Ground-state phase diagram of the Ising model on the bcc lattice

The infinite bcc lattice consists of the integer points (x, y, z) with all three coordinates even or all odd, with metric R² = x² + y² + z². Each site has a spin σ = ±1, and H = Σ J σᵢσⱼ, counting each pair once, with couplings labelled by symmetry class.

class | R² | example | pairs per site
1 | 3 | (0,0,0) to (1,1,1) | 4
4 | 11 | (0,0,0) to (3,1,1) | 12

Bound the ground-state energy per site, E₀, for all real J₁ and J₄.

With spatial averages C = ⟨σᵢσⱼ⟩, the energy per site is E = 4J₁C₁ + 12J₄C₄. An inequality that holds in every state of a small cluster can be averaged over all the cluster's symmetry images. That makes it a linear constraint on these moments in any configuration, periodic or not. Below, a, b, c, … are the values on a cluster's sites, in order, and brackets give the classes of their pairs.

On the 5-site cluster a (0,0,0), b (1,1,1), c (3,1,1), d (1,3,1), e (0,0,2) [ab, be in class 1; ae, bc, bd in a further class 2, with R² = 4; cd in a further class 3, with R² = 8; ac, ad, ce, de in 4], ⟨(a−b+c+d+e)²⟩ = 5 − 4C₁ + 8C₄ − 2C₂ + 2C₃ ≥ 1, as the sum is odd, so 2 − 2C₁ + 4C₄ − C₂ + C₃ ≥ 0. On the 5-site cluster a (3,1,−1), b (0,0,0), c (2,0,0), d (0,2,0), e (3,1,1) [ac, ce in 1; ae, bc, bd in 2; cd in 3; ab, ad, be, de in 4], ⟨(a+b−c+d+e)²⟩ = 5 − 4C₁ + 8C₄ + 2C₂ − 2C₃ ≥ 1, so 2 − 2C₁ + 4C₄ + C₂ − C₃ ≥ 0. Adding these two cancels C₂ and C₃ and leaves 4 − 4C₁ + 8C₄ ≥ 0, or L₁ = 1 − C₁ + 2C₄ ≥ 0.
On a (0,0,0), b (1,1,1), c (3,1,1), d (1,3,1), e (0,0,2) [ab, be in 1; ae, bc, bd in 2; cd in 3; ac, ad, ce, de in 4], ⟨(a+b−c−d+e)²⟩ = 5 + 4C₁ − 8C₄ − 2C₂ + 2C₃ ≥ 1, so 2 + 2C₁ − 4C₄ − C₂ + C₃ ≥ 0. On a (3,1,−1), b (0,0,0), c (2,0,0), d (0,2,0), e (3,1,1) [ac, ce in 1; ae, bc, bd in 2; cd in 3; ab, ad, be, de in 4], ⟨(a−b+c−d+e)²⟩ = 5 + 4C₁ − 8C₄ + 2C₂ − 2C₃ ≥ 1, so 2 + 2C₁ − 4C₄ + C₂ − C₃ ≥ 0. Adding these two cancels C₂ and C₃ and leaves 4 + 4C₁ − 8C₄ ≥ 0, or L₂ = 1 + C₁ − 2C₄ ≥ 0.
On a (1,1,−1), b (0,0,0), c (2,0,0), d (0,2,0), e (2,2,0), f (−1,1,1), g (1,1,1), add these lines, whose means follow the arrows:
  −(ab + ac + ad + ae + bg + cg + dg + eg) − 3(bf + df) → −14C₁
  3(cf + ef) → 6C₄
  2ag + bd + ce − 2(bc + de) → 0, in class 2
Over 2⁷ states the least sum is −8, so L₃ = 4 − 7C₁ + 3C₄ ≥ 0.
On the sites of L₃, add:
  3(bf + df) + ab + ac + ad + ae + bg + cg + dg + eg → 14C₁
  −3(cf + ef) → −6C₄
  2ag + bd + ce − 2(bc + de) → 0, in class 2
Over 2⁷ states the least sum is −8, so L₄ = 4 + 7C₁ − 3C₄ ≥ 0.
On a cluster of 18 sites, optimized weights (not listed), checked on all 2¹⁸ states, give L₅ = 5 − 7C₁ + 9C₄ ≥ 0.
On a cluster of 18 sites, optimized weights (not listed), checked on all 2¹⁸ states, give L₆ = 5 + 7C₁ − 9C₄ ≥ 0.

These enclose a polygon with 6 vertices. As E is linear, its least value at a vertex bounds E₀ from below.

vertex | k with Lₖ = 0 | C₁ | C₄ | E
I | 2, 3 | 1 | 1 | 4J₁ + 12J₄
II | 1, 4 | −1 | −1 | −4J₁ − 12J₄
III | 3, 5 | 1/2 | −1/6 | 2J₁ − 2J₄
IV | 4, 6 | −1/2 | 1/6 | 2J₄ − 2J₁
V | 1, 5 | 1/5 | −2/5 | (4J₁ − 24J₄)/5
VI | 2, 6 | −1/5 | 2/5 | (24J₄ − 4J₁)/5

Periodic structures realize these:
I: σ = +1 everywhere.
II: σ = −1 only where x ≡ 0 mod 2 (2-site cell, B2 order).
III: σ = −1 only where x − z ≡ 0, 2 mod 8 (4-site cell).
IV: σ = −1 only where 3x − z ≡ 0, 2 mod 8 (4-site cell).

No structure was found for V or VI, so the bounds do not meet everywhere. At J₁ = 2, J₄ = −1, for example, VI and IV give −32/5 ≤ E₀ ≤ −6, a gap of 3.3% of the range of the realized vertices' energies, −6 to 6. A structure found away from the vertices narrows this gap. A realized vertex is a ground state wherever no adjacent vertex (in brackets) is lower:
I: J₁ + 7J₄ ≤ 0 (III), 2J₁ + 3J₄ ≤ 0 (VI).
II: J₁ + 7J₄ ≥ 0 (IV), 2J₁ + 3J₄ ≥ 0 (V).
III: J₁ + 7J₄ ≥ 0 (I), 3J₁ + 7J₄ ≤ 0 (V).
IV: J₁ + 7J₄ ≤ 0 (II), 3J₁ + 7J₄ ≥ 0 (VI).

The last table starts from the box in which each moment has its own range, and admits the Lₖ by cluster size. It counts the region's vertices and those that a structure realizes. The searches whose results were kept took 2 s.

inequalities | vertices | realized | relative area
none | 4 | 2 | 2.79
up to 5 sites | 4 | 2 | 1.40
up to 7 sites | 4 | 2 | 1.01
up to 18 sites | 6 | 4 | 1.00